Ground state of a quantum tree with seven Dirichlet ends

The wires are AB, BC, BD, BE, EF, EG, FI, GH, GJ, IK, IL, KM, AO, AO, CO, CO, FO, IO, KO of length 1. On each, the Hamiltonian is −d²/dx². At an end marked O, ψ = 0. At the vertices A to M, ψ is continuous and its outgoing slopes add up to zero. Bound the lowest level λ₁.

Bounds are rounded outwards (lower ones down, upper ones up), and the tabulated energies are rounded up. Gaps come from the printed bounds.

The total length is 19, and cutting BD, EG, GH, GJ, IL or KM would isolate a part from O, so rearrangement onto an interval with one free end gives λ₁ ≥ π²/1444 ≥ 0.00683.

The torsion function w solves −w″ = 1. Its vertex values, named after the vertices, obey Σ(own − neighbour's)/ℓ = Σℓ/2, summed over a vertex's wires, of lengths ℓ:

6A − 2B = 3
−A + 4B − C − D − E = 2
−2B + 6C = 3
−2B + 2D = 1
−2B + 6E − 2F − 2G = 3
−2E + 6F − 2I = 3
−2E + 6G − 2H − 2J = 3
−2G + 2H = 1
−F + 4I − K − L = 2
−2G + 2J = 1
−2I + 6K − 2M = 3
−2I + 2L = 1
−2K + 2M = 1

So (A, B, C, D, E, F, G, H, I, J, K, L, M) = (97, 210, 97, 237, 301, 176, 436, 463, 146, 463, 127, 173, 154)/54.

wire | ℓ | w, with x from the first end | maximum | ∫w | ∫w²
AB | 1 | 97/54 + 70x/27 − x²/2 | 35/9 at B | 79/27 | 8.93
BC | 1 | 35/9 − 43x/27 − x²/2 | 35/9 at B | 79/27 | 8.93
BD | 1 | 35/9 + x − x²/2 | 79/18 at D | 38/9 | 17.85
BE | 1 | 35/9 + 59x/27 − x²/2 | 5.574 at E | 130/27 | 23.42
EF | 1 | 301/54 − 49x/27 − x²/2 | 5.574 at E | 9/2 | 20.70
EG | 1 | 301/54 + 3x − x²/2 | 218/27 at G | 6.907 | 48.23
FI | 1 | 88/27 − x/18 − x²/2 | 88/27 at F | 3.065 | 9.42
GH | 1 | 218/27 + x − x²/2 | 8.574 at H | 227/27 | 70.71
GJ | 1 | 218/27 + x − x²/2 | 8.574 at J | 227/27 | 70.71
IK | 1 | 73/27 + 4x/27 − x²/2 | 2.715 at x = 4/27 | 47/18 | 6.83
IL | 1 | 73/27 + x − x²/2 | 3.204 at L | 82/27 | 9.25
KM | 1 | 127/54 + x − x²/2 | 77/27 at M | 2.685 | 7.23
AO | 1 | 97/54 − 35x/27 − x²/2 | 1.796 at A | 0.981 | 1.23
AO | 1 | 97/54 − 35x/27 − x²/2 | 1.796 at A | 0.981 | 1.23
CO | 1 | 97/54 − 35x/27 − x²/2 | 1.796 at C | 0.981 | 1.23
CO | 1 | 97/54 − 35x/27 − x²/2 | 1.796 at C | 0.981 | 1.23
FO | 1 | 88/27 − 149x/54 − x²/2 | 88/27 at F | 1.713 | 3.82
IO | 1 | 73/27 − 119x/54 − x²/2 | 73/27 at I | 1.435 | 2.67
KO | 1 | 127/54 − 50x/27 − x²/2 | 2.352 at K | 34/27 | 2.05

For a positive function, the least value of −w″/w is a lower bound (Barta), so λ₁ ≥ 1/max w ≥ 0.1166. As a trial state, w gives λ₁ ≤ ∫w/∫w² ≈ 62.84/315.7, at most 0.1991.

Grounding one more vertex (ψ = 0 there) gives a lowest level of at most λ₂. The new torsion function peaks at 8.031 for A, 37/6 for B, 8.031 for C, 7.573 for D, 3 for E, 13/2 for F, 2.807 for G, 3.300 for H, 102/13 for I, 3.300 for J, 8.328 for K, 8.294 for L and 8.460 for M. With G grounded it has A = 505/398, B = 459/199, C = 505/398, D = 1117/398, E = 749/398, F = 366/199, H = 1/2, I = 425/199, J = 1/2, K = 823/398, L = 1049/398, M = 511/199 and peaks at D, so Barta gives λ₂ ≥ 0.356.

With more digits, the energy of w is 62.843/315.67 ≈ 0.19908, and its variance is 19/315.67 − 0.19908² ≈ 0.02056. Temple's bound is 0.19908 − 0.02056/(0.356 − 0.19908), so λ₁ ≥ 0.0680, no better than Barta's 0.1166. Each further step solves −v″ = w and replaces w by v. The table gives its energy and variance, and Temple's bound both with λ₂ ≥ 0.356 and with λ₂ ≥ 0.532, which an exact count of levels proves.

step | upper | variance | lower, with 0.356 | with 0.532 | smaller gap/upper | time so far
1 | 0.1991 | 0.02056 | 0.0680 | 0.1373 | 31% | <1 ms
2 | 0.17213 | 0.00107 | 0.1663 | 0.1691 | 1.8% | 3 ms
3 | 0.169603 | 0.000102 | 0.16905 | 0.16932 | 0.17% | 5 ms
4 | 0.169357 | 9.9×10⁻⁶ | 0.169303 | 0.169329 | 0.017% | 8 ms